Weighted clusters for the spin-1 XXZ model on the stacked kagome lattice, J = (1, 0.4), Δ = 3

Spins 1 sit on the infinite stacked kagome lattice (identical layers directly above each other). Its 3D cell has three sites (A1 to A3), and A2(0,1,0) is A2 shifted by (0,1,0) cells. Each cell's nine bonds form two symmetry classes:
class 1, J₁ = 1: A1–A2, A1–A2(0,1,0), A1–A3, A1–A3(−1,1,0), A2–A3, A2–A3(−1,0,0) (in a layer, making sheets)
class 2, J₂ = 0.4: A1–A1(0,0,1), A2–A2(0,0,1), A3–A3(0,0,1) (between layers, making chains)
H = Σ J (SˣᵢSˣⱼ + SʸᵢSʸⱼ + Δ SᶻᵢSᶻⱼ) counts each bond once, with Δ = 3 and ħ = 1. Bound the ground-state energy per site, e.

Bounds are rounded outwards (lower ones down, upper ones up), and the levels in the term-by-term sum down. Unless stated otherwise, gaps and percentages come from the printed numbers.

Let t₁, t₂ be the means of ⟨SˣSˣ + SʸSʸ⟩ over each class and z₁, z₂ those of ⟨SᶻSᶻ⟩ over each class. Then e = 2t₁ + 0.4 t₂ + 6z₁ + 1.2 z₂. One bond splits by its total Sᶻ, with levels −1.5 ± √4.25, −3, −1, 1, 3 in class 1; −0.6 ± √0.68, −1.2, −0.4, 0.4, 1.2 in class 2. Term by term, e ≥ −2 × 3.5616 − 1.4247 = −8.5479.

Any state bounds e from above. These repeat a unit along the given cell vectors, perhaps with commuting or disjoint gates on top, so that interval arithmetic can evaluate them on the infinite lattice.
optimized unit | repeated by | e ≤
six unentangled spins | (1,0,0) (0,1,0) (0,0,2) | −3.2083
six spins with 18 commuting gates exp(−iθSᶻSᶻ), one a bond, in local axes | (1,0,0) (0,1,0) (0,0,2) | −3.3305
two 10-site and one 4-site cluster | (1,0,1) (1,0,−3) (1,−2,0) | −3.2743
two 9-site and one 6-site cluster joined by seven 3-site gates | (1,0,2) (1,0,−2) (1,−2,0) | −3.3113

For Anderson's cluster bound, spread one cell's total couplings, 6 for t₁, 1.2 for t₂, 18 for z₁ and 3.6 for z₂, over the matching terms in a cluster, to make an operator W. Averaged over its symmetry copies, ⟨W⟩ = 3e in the ground state, so e ≥ λ/3 for its lowest eigenvalue λ. The weights can be tuned, and other terms added with weights that cancel over equivalent places, since neither changes that average. These are five of 19 clusters tried with tuned weights, each the best trade-off of bound and simplicity in its size range, except IV, picked as a weaker contrast:
I, a class-2 bond with two of its ten neighbours: A1, A1(0,0,1), A2, A3
II, a square with one of its 14 neighbours: A1, A2, A2(0,0,1), A1(0,0,1), A3
III, A1 with its six neighbours: A1, A1(0,0,1), A1(0,0,−1), A2, A3, A2(0,1,0), A3(−1,1,0)
IV, a class-1 bond with three of its nine neighbours and two further sites: A1, A2, A3, A1(0,−1,0), A2(0,1,0), A3(0,0,1), A3(0,0,−1)
V, A1 with its six neighbours and two further sites: A1, A2, A3, A2(0,1,0), A3(−1,1,0), A1(0,0,1), A1(0,0,−1), A2(0,0,1), A2(0,0,−1)

The table has certified lower bounds on e, with the number of free weights in brackets. The gap is from a row's best bound to the best trial state's energy, relative to that energy's magnitude, 3.3305.
cluster | sites | bonds by class | equal weights | tuned weights | added one- and two-site terms | added three-site terms | gap | seconds
I | 4 | 3+1 | −4.1588 | −3.9714 (2) | −3.8807 (5) | −3.8784 (7) | 16% | 0.4
II | 5 | 4+2 | −4.8746 | −3.8690 (4) | −3.8326 (11) | −3.8312 (34) | 15% | 1
III | 7 | 6+2 | −3.9802 | −3.6557 (2) | −3.5462 (5) | −3.5401 (7) | 6.3% | 4
IV | 7 | 5+2 | −5.2887 | −3.8779 (4) | −3.7248 (9) | −3.7041 (15) | 11% | 3
V | 9 | 8+4 | −4.7445 | −3.6011 (14) | −3.5189 (51) | not run | 5.7% | 23
On V, tuned weights close 81% of the gap from −4.7445 and added one- and two-site terms 5.8%.

Number the sites of V from 1 to 9. Each row's terms share its weight evenly.
for | terms | equal weight | mean in a ground state of that W | tuned weight
t₁ | 1–2 | 0.75 | −0.110 | 1.55
t₁ | 1–3 | 0.75 | −0.290 | 1.092
t₁ | 1–4 | 0.75 | −0.170 | 0.999
t₁ | 1–5 | 0.75 | −0.170 | 0.998
t₁ | 2–3 | 0.75 | −0.584 | 0.595
t₁ | 4–5 | 0.75 | −0.966 | 0.195
t₁ | 6–8, 7–9 | 1.5 | −0.394 | 0.571
t₂ | 1–6, 1–7 | 0.6 | −0.075 | 0.997
t₂ | 2–8, 2–9 | 0.6 | −0.112 | 0.203
z₁ | 1–2 | 2.25 | −0.831 | 2.914
z₁ | 1–3 | 2.25 | −0.108 | 3.081
z₁ | 1–4 | 2.25 | −0.468 | 3.18
z₁ | 1–5 | 2.25 | −0.468 | 3.18
z₁ | 2–3 | 2.25 | −0.024 | 2.768
z₁ | 4–5 | 2.25 | −0.034 | 2.935
z₁ | 6–8, 7–9 | 4.5 | −0.959 | −0.058
z₂ | 1–6, 1–7 | 1.8 | −0.900 | 2.702
z₂ | 2–8, 2–9 | 1.8 | −0.852 | 0.898
Equal weights let z₁ be −0.959 on 6–8 but −0.024 on the equivalent 2–3. Tuning gives these two terms the weights −0.029 and 2.8, and both means become −0.319 in a mixture of the tuned W's lowest states. For total Sᶻ = 2, 3, 4, 5, 6, W's lowest levels are −10.8030, −10.8032, −10.8036, −10.7201, −10.1029, and no other sector goes below the least of them. With these rounded weights, interval Cholesky factorization proves W ≥ −10.8036, so e ≥ −3.6012. The table's −3.6011 comes from a separate certificate, with the weights tuned to seven decimals.

That optimum still tells apart operators that the lattice makes equivalent. Added terms equalize the sets (a), (b) and (c) in turn, each the best of up to four tried, using 17 of the 37 further free weights.
set | added terms | mean just before its turn | weight
(a) | (Sᶻ₁)² | 0.842 | −5.49
(a) | (Sᶻ₂)² | 0.839 | 1.61
(a) | (Sᶻ₃)² | 0.630 | 1.45
(a) | (Sᶻ₄)² | 0.702 | 1.04
(a) | (Sᶻ₅)² | 0.702 | 1.03
(a) | (Sᶻ₆)², (Sᶻ₇)² | 0.940 | 0.72
(a) | (Sᶻ₈)², (Sᶻ₉)² | 0.930 | −0.36
(b) | (Sᶻ₁)²(Sᶻ₂)² | 0.651 | 1.07
(b) | (Sᶻ₁)²(Sᶻ₃)² | 0.649 | 0.98
(b) | (Sᶻ₁)²(Sᶻ₄)² | 0.651 | 1.45
(b) | (Sᶻ₁)²(Sᶻ₅)² | 0.651 | 1.46
(b) | (Sᶻ₂)²(Sᶻ₃)² | 0.638 | −2.82
(b) | (Sᶻ₄)²(Sᶻ₅)² | 0.635 | −2.66
(b) | (Sᶻ₆)²(Sᶻ₈)², (Sᶻ₇)²(Sᶻ₉)² | 0.656 | 0.52
(c) | SˣSˣ + SʸSʸ on 1–8, 1–9 | 0.167 | −0.02
(c) | SˣSˣ + SʸSʸ on 2–6, 2–7 | 0.161 | 0.02
(c) | SˣSˣ + SʸSʸ on 3–6, 3–7 | 0.121 | −0.11
(c) | SˣSˣ + SʸSʸ on 3–8, 3–9 | 0.055 | −0.14
(c) | SˣSˣ + SʸSʸ on 4–6, 4–7 | 0.148 | 0.13
(c) | SˣSˣ + SʸSʸ on 5–6, 5–7 | 0.148 | 0.12
The 18 earlier weights are now 1.32, 1.23, 1.21, 1.21, 0.55, 0.28, 0.2, 1.13, 0.07, 3.53, 3.53, 2.61, 2.61, 3.29, 2.48, −0.05, 3.13, 0.47. With this rounding, W ≥ −10.5803, so e ≥ −3.5268, a gain of 0.0744. With unrounded weights, the three steps bring 72%, 25% and 4% of the gain (101% in all, owing to rounding). The table's −3.5189 comes from a separate certificate, with all 51 free weights tuned to seven decimals.

The best lower bound is the table's entry for V with added one- and two-site terms, whose certificate isn't printed. So −3.5189 ≤ e ≤ −3.3305, which is 0.1222 to 0.3106 below the unentangled state's −3.2083. Diagonalizing 9 sites with periods (1,0,1) (1,−1,−1) (0,1,−1) gives an uncertified −2.9477, which the upper bound rules out for the infinite lattice.
uncertified mean | optimum of cluster V | best trial state | difference × coefficient in e
t₁ | −0.3091 | −0.1446 | 0.3290
t₂ | −0.3234 | −0.2384 | 0.0340
z₁ | −0.3214 | −0.3226 | −0.0072
z₂ | −0.7024 | −0.8419 | −0.1674
The last column adds up to 0.1884, which is cluster V's gap.

Retuning cluster III, without added terms, at other values of Δ gives these bounds, beside its uncertified means:
Δ | e ≥ | t₁ | t₂ | z₁ | z₂
0 | −1.5167 | −0.55 | −1.05 | −0.10 | −0.06
1 | −1.9366 | −0.50 | −0.70 | −0.25 | −0.35
2 | −2.7288 | −0.41 | −0.33 | −0.30 | −0.70
4 | −4.6357 | −0.30 | −0.15 | −0.32 | −0.88
5 | −5.6431 | −0.26 | −0.11 | −0.33 | −0.91
7 | −7.7007 | −0.20 | −0.08 | −0.33 | −0.95
Used as a trial state at another Δ, the original ground state has energy e + (2z₁ + 0.4 z₂)(Δ − 3), which can't be below that row's bound. Since e ≤ −3.3305, Δ = 7 gives 2z₁ + 0.4 z₂ ≥ (−7.7007 + 3.3305)/4 ≥ −1.093 and Δ = 1 gives 2z₁ + 0.4 z₂ ≤ (−1.9366 + 3.3305)/(−2) ≤ −0.696.